Bounds on the charge gap of a seven-site cluster with 13 bonds in the Hubbard model

The seven sites have one orbital each, and the 13 bonds are 1–2–…–7, 1–3, 1–4, 2–4, 2–5, 2–6, 4–6 and 5–7. The Hamiltonian is H = −t Σ hᵢⱼ + U Σ nᵢ↑nᵢ↓, where hᵢⱼ = Σσ (c†ᵢσ cⱼσ + h.c.) hops along a bond. Here t = −1 and U = 2, so energies are in units of |t|.

E(N) is the lowest energy of this finite lattice model with N electrons and any spin. We bound Δ = E(8) + E(6) − 2E(7).

Bounds are rounded outwards (lower ones down, upper ones up). Differences and percentages come from the printed numbers.

The one-electron levels are −2.120, −1 (three times), −0.446, 1.597 and 3.969, so seven free electrons leave an open shell, with five in the three orbitals at −1.

energy | N = 6 | N = 7 | N = 8 | second difference
free electrons | −8.240 | −9.240 | −10.240 | 0.000
least interaction energy | 0 | 0 | 2 | 2
best determinant found (upper bounds) | −6.336 | −5.974 | −5.573 | 0.039
Lanczos vector (upper bounds) | −6.464 | −6.207 | −5.812 | 0.138

The Lanczos vectors have spins 1, 1/2 and 1. To prove Δ > 0, lower bounds on E(6) and E(8) must add up to more than 2×(−6.207) = −12.414. For each N we minimize ⟨H⟩ over moments for which ⟨A†B⟩ is a positive semidefinite matrix and ⟨A†(Σnᵢ − N)⟩ = 0, averaging over the eight permutations of the sites that preserve H, and verify the dual solution in interval arithmetic. For N = 7 every multiplet has a member with total Sᶻ = ½, so that is fixed too. At odd N, operators that lead to an impossible sector are set to annihilate the state. Rung 0 draws A and B from 1, cᵢσ, nᵢ, nᵢ↑nᵢ↓, cᵢ↑cᵢ↓ and the spins Sᵢ, and each later rung adds a family, all together with adjoints, spin-rotated images and i ↔ j.

rung | added | most moments | seconds | E(6) ≥ | E(7) ≥ | E(8) ≥ | Δ ≥ | Δ ≤
0 | – | 120 | 0.2 | −8.240 | −8.692 | −7.692 | −3.518 | 5.108
1 | nᵢ↓cᵢ↑ on the 7 sites | 168 | 0.2 | −7.309 | −7.170 | −6.606 | −1.501 | 2.064
2 | Sᶻᵢcⱼ↑ + S⁻ᵢcⱼ↓ on the 13 bonds | 418 | 0.5 | −6.693 | −6.452 | −5.981 | −0.260 | 0.628
3 | Sᶻᵢcₖ↑ + S⁻ᵢcₖ↓ on the 6 pairs i, k two bonds apart | 600 | 0.9 | −6.635 | −6.388 | −5.924 | −0.145 | 0.500
4 | c†ⱼ↓cᵢ↑cᵢ↓ on the 13 bonds | 971 | 2.2 | −6.601 | −6.356 | −5.916 | −0.103 | 0.436
5 | nᵢcⱼ↑ on the 13 bonds | 1395 | 4.7 | −6.550 | −6.304 | −5.892 | −0.028 | 0.332
6 | c†ᵢσ cⱼσ′ and cᵢσ cⱼσ′ on the 13 bonds | 1529 | 6.3 | −6.544 | −6.286 | −5.869 | 0.001 | 0.296

Rung 6 is the first to prove Δ > 0. By the last, seven electrons are favoured over both 6 and 8 for every chemical potential between −6.207 + 6.544 = 0.337 and −5.869 + 6.207 = 0.338. The last brackets on the three energies are 0.080, 0.079 and 0.057 wide, which makes that on Δ 0.295 wide, or 214% of the trial states' |Δ|.

Rung 6 gives these bounds when it is told less about the sector.

rung 6 with | E(6) ≥ | E(7) ≥ | E(8) ≥ | Δ ≥ | Δ ≤
no condition on Sᶻ | −6.544 | −6.298 | −5.869 | 0.001 | 0.320
only ⟨Σnᵢ⟩ = N | −6.544 | −6.300 | −5.871 | −0.001 | 0.324

These are some of the last rung's uncertified moments, with the symmetry-averaged trial states' in brackets.

moment | N = 6 | N = 7 | N = 8
⟨n₁⟩ | 0.877 (0.774) | 1.038 (1.181) | 1.149 (1.222)
⟨n₂⟩ | 0.887 (0.905) | 0.970 (0.948) | 1.093 (0.987)
⟨n₅⟩ | 0.850 (0.861) | 1.051 (0.879) | 1.297 (1.303)
⟨n₇⟩ | 0.773 (0.922) | 0.883 (0.983) | 0.922 (0.977)
Σ⟨nᵢ↑nᵢ↓⟩ | 0.497 (0.487) | 1.037 (1.032) | 1.766 (1.772)

Around other electron numbers, rung 6 gives:

N | E(N) ≥ | E(N) ≤ | Δ ≥ | trial Δ | Δ ≤
3 | −4.938 | −4.937 | – | – | –
4 | −5.712 | −5.708 | 0.057 | 0.064 | 0.072
5 | −6.421 | −6.415 | 0.574 | 0.658 | 0.670
6 | −6.544 | −6.464 | 0.221 | 0.306 | 0.466
7 | −6.286 | −6.207 | 0.001 | 0.138 | 0.296
8 | −5.869 | −5.812 | 0.072 | 0.154 | 0.268
9 | −5.266 | −5.263 | 0.482 | 0.540 | 0.546
10 | −4.175 | −4.174 | 2.017 | 2.021 | 2.023
11 | −1.065 | −1.064 | – | – | –